Rydberg blockade on a 14-site patch of the honeycomb lattice, at detuning Δ = −1

14 atoms sit on a triangular grid of spacing 1 (dots are empty):
   1   2
 3   .   4
   5   6
 7   .   8
   9  10
11   .  12
  13  14
A radius of 1.3 blockades 16 pairs: 1–2, 1–3, 2–4, 3–5, 4–6, 5–6, 5–7, 6–8, 7–9, 8–10, 9–10, 9–11, 10–12, 11–13, 12–14, 13–14. No such pair may be doubly excited. In units of half the Rabi frequency, H = −Σ σˣᵢ − Δk on the allowed configurations, where k counts excited atoms and Δ = −1. Bound the lowest energy E₀.

Bounds, including those on Hψ/ψ, ⟨k⟩ and the cliques' levels, are rounded outwards (lower ones down, upper ones up). Widths come from the printed bounds.

Keeping the blockade only inside the cliques {1,3}, {2,4}, {5,7}, {6,8}, {9,11}, {10,12}, {13,14} enlarges the space, which can only lower the energy. Each clique is then a superatom whose drive grows as √size, with lowest level −(−1 + √(1 + 4×2))/2 = −1, so E₀ ≥ −7×1 = −7.

Off-diagonal elements are ≤ 0, so E₀ ≥ min Hψ/ψ for any ψ > 0 (Barta). The N(k) configurations with k excitations leave at most F(k) atoms free to be excited. Take ψ = 0.5ᵏ. Then Hψ/ψ (last column) is lowest for an excited set that leaves the most free:
k | N | such a set | its free atoms | F | −k/0.5 + k − 0.5F ≥
0 | 1 | {} | {1…14} | 14 | −7
1 | 14 | {1} | {4…14} | 11 | −6.5
2 | 75 | {1,4} | {5,7…14} | 9 | −6.5
3 | 194 | {1,4,5} | {8…14} | 7 | −6.5
4 | 251 | {1,4,5,8} | {9,11,12,13,14} | 5 | −6.5
5 | 152 | {1,4,5,8,9} | {12,13,14} | 3 | −6.5
6 | 37 | {1,4,5,8,9,12} | {13} | 1 | −6.5
7 | 2 | {1,4,5,8,9,12,13} | {} | 0 | −7
So this ψ gives E₀ ≥ −7.00. From above, ψ = 0.45ᵏ weights the rows by N×0.2025ᵏ, mostly k = 0 (11.1%), k = 1 (31.5%), k = 2 (34.2%), k = 3 (17.9%) and k = 4 (4.7%). The unrounded weights give ⟨k⟩ ≥ 1.7539, so E₀ ≤ −(−1 + 2/0.45)⟨k⟩ ≤ −6.04.

Now let ψ be any function of k. Barta gives E₀ ≥ −6.54 if every ratio r(k) = ψ(k+1)/ψ(k) has F(k)r(k) ≤ 6.54 + k − k/r(k−1). Rounding each down:
  r(0) = 6.54/14 → 0.4671
  r(1) = (6.54 + 1 − 1/0.4671)/11 → 0.4908
  r(2) = (6.54 + 2 − 2/0.4908)/9 → 0.4961
  r(3) = (6.54 + 3 − 3/0.4961)/7 → 0.4989
  r(4) = (6.54 + 4 − 4/0.4989)/5 → 0.5044
  r(5) = (6.54 + 5 − 5/0.5044)/3 → 0.5424
  r(6) = (6.54 + 6 − 6/0.5424)/1 → 1.478
and finally 6.54 + 7 − 7/1.478 ≈ 8.8 ≥ 0. This is a tridiagonal eigenproblem with squared off-diagonals (k+1)F(k) = 14, 22, 27, 28, 25, 18, 7. Rayleigh's upper bound replaces F(k) by its mean (k+1)N(k+1)/N(k), giving 14, 2²×75/14 ≈ 21.4, 3²×194/75 ≈ 23.3, 4²×251/194 ≈ 20.7, 5²×152/251 ≈ 15.1, 6²×37/152 ≈ 8.76, 7²×2/37 ≈ 2.65.

Barta's and Rayleigh's bounds, each optimized separately, with parameters counted after symmetry and widths relative to the 6.0683 that driving provably gains:
  ψ(k), from the two tridiagonal eigenvalues (7 parameters): [−6.5364, −6.0440], 8.1%
  a factor per excited atom (4 parameters): [−7.0000, −6.0583], 16%
  × a function of k (10 parameters): [−6.4971, −6.0601], 7.2%
  × a factor per free atom (14 parameters): [−6.1212, −6.0680], 0.88%
  × pair factors at distance 2 in the blockade graph (17 parameters, 0.1 s): [−6.1012, −6.0680], 0.55%
  eigenvector (all 726 configurations): [−6.0684, −6.0683]

Elsewhere ψ(k) gives [−3.04, −2.98] at Δ = −4, [−9.21, −8.18] at Δ = 0, [−17.92, −16.03] at Δ = 2 and [−140.36, −140.13] at Δ = 20. For large Δ the ends approach −7Δ − 7/Δ and −7Δ − 2.65/Δ.